A conformal image of the disc, of degree 13 and with twofold symmetry

The region is the image of |z| < 1 under f = z + z³/6 + z⁵/10 + z⁷/14 + z⁹/18 + z¹¹/22 + z¹³/26. Bound the lowest eigenvalue λ of the continuum −∇² with a hard wall.

Bounds are rounded outwards (lower ones down, upper ones up). Gaps and percentages come from the printed bounds.

Here f′ = 1 + z²/2 + z⁴/2 + z⁶/2 + z⁸/2 + z¹⁰/2 + z¹²/2. As (1 − z²)f′ = 1 − z²/2 − z¹⁴/2 has a positive real part, f is close-to-convex and so one-to-one (Kaplan). Pulled back to the disc, with z = r exp(iθ), the problem is −∇²ψ = λ|f′|²ψ. The area is π(1 + 1/12 + 1/20 + 1/28 + 1/36 + 1/44 + 1/52) ≤ 1.23879π, so with j = 2.4048255…, Faber–Krahn gives λ ≥ j²/1.23879 ≥ 4.668. The trial state 1 − r² gives λ ≤ 1/(1/6 + 1/240 + 1/840 + 1/2016 + 1/3960 + 1/6864 + 1/10920) ≤ 5.781. The torsion function solves −∇²w₁ = |f′|² term by term:

source | term of w₁ | ∫source×w₁/π
1 | (1 − r²)/4 | 0.134919
r⁴/4 | (1 − r⁶)/144 | 0.005809
r⁸/4 | (1 − r¹⁰)/400 | 0.002369
r¹²/4 | (1 − r¹⁴)/784 | 0.001286
r¹⁶/4 | (1 − r¹⁸)/1296 | 0.000808
r²⁰/4 | (1 − r²²)/1936 | 0.000555
r²⁴/4 | (1 − r²⁶)/2704 | 0.000405
r² × cos 2θ | (r² − r⁴)/12 × cos 2θ | 0.005042
r⁶/2 × cos 2θ | (r² − r⁸)/120 × cos 2θ | 0.001068
r¹⁰/2 × cos 2θ | (r² − r¹²)/280 × cos 2θ | 0.000594
r¹⁴/2 × cos 2θ | (r² − r¹⁶)/504 × cos 2θ | 0.000380
r¹⁸/2 × cos 2θ | (r² − r²⁰)/792 × cos 2θ | 0.000264
r²²/2 × cos 2θ | (r² − r²⁴)/1144 × cos 2θ | 0.000195
r⁴ × cos 4θ | (r⁴ − r⁶)/20 × cos 4θ | 0.001359
r⁸/2 × cos 4θ | (r⁴ − r¹⁰)/168 × cos 4θ | 0.000379
r¹²/2 × cos 4θ | (r⁴ − r¹⁴)/360 × cos 4θ | 0.000242
r¹⁶/2 × cos 4θ | (r⁴ − r¹⁸)/616 × cos 4θ | 0.000169
r²⁰/2 × cos 4θ | (r⁴ − r²²)/936 × cos 4θ | 0.000124
r⁶ × cos 6θ | (r⁶ − r⁸)/28 × cos 6θ | 0.000535
r¹⁰/2 × cos 6θ | (r⁶ − r¹²)/216 × cos 6θ | 0.000171
r¹⁴/2 × cos 6θ | (r⁶ − r¹⁶)/440 × cos 6θ | 0.000118
r¹⁸/2 × cos 6θ | (r⁶ − r²⁰)/728 × cos 6θ | 0.000087
r⁸ × cos 8θ | (r⁸ − r¹⁰)/36 × cos 8θ | 0.000245
r¹²/2 × cos 8θ | (r⁸ − r¹⁴)/264 × cos 8θ | 0.000085
r¹⁶/2 × cos 8θ | (r⁸ − r¹⁸)/520 × cos 8θ | 0.000062
r¹⁰ × cos 10θ | (r¹⁰ − r¹²)/44 × cos 10θ | 0.000117
r¹⁴/2 × cos 10θ | (r¹⁰ − r¹⁶)/312 × cos 10θ | 0.000043
r¹² × cos 12θ | (r¹² − r¹⁴)/52 × cos 12θ | 0.000053

The last column adds up to m₁ ≤ 0.15749. The disc with the same torsional rigidity πm₁ has a lower level (Kohler-Jobin), so λ ≥ j²/√(8m₁) ≥ 5.1522. Iterate −∇²wₙ₊₁ = |f′|²wₙ exactly, with mₙ = ∫|f′|²wₙ/π and m₀ = area/π. Then wₙ has the energy m₂ₙ₋₁/m₂ₙ, an upper bound, and the variance m₂ₙ₋₂/m₂ₙ − (m₂ₙ₋₁/m₂ₙ)². From below, Payne–Rayner's (∫ψ)² ≥ (4π/λ)∫ψ² gives λ²ⁿ⁺¹ ≥ 4/m₂ₙ, and Temple can use λ₂ ≥ 9.33, twice Faber–Krahn's bound (Krahn–Szegő).

n | m₂ₙ₋₁ | m₂ₙ | variance | Payne–Rayner | Temple | upper | Temple's gap/upper | time so far
1 | 0.1574828 | 0.02716110 | 11.99 | 5.2808 | 2.403 | 5.799 | 59% | 8 ms
2 | 0.004872558 | 0.0008816697 | 0.264 | 5.3870 | 5.457 | 5.527 | 1.3% | 60 ms
3 | 0.0001598999 | 2.901890×10⁻⁵ | 0.0203 | 5.4224 | 5.5048 | 5.5102 | 0.098% | 0.2 s

The best mixtures of the first two, three and four iterates put λ in [5.475, 5.514], [5.50800, 5.50860] and [5.508543, 5.508547]. Against the last upper bound, Faber–Krahn is 15% too low, and Kohler-Jobin 6.5%.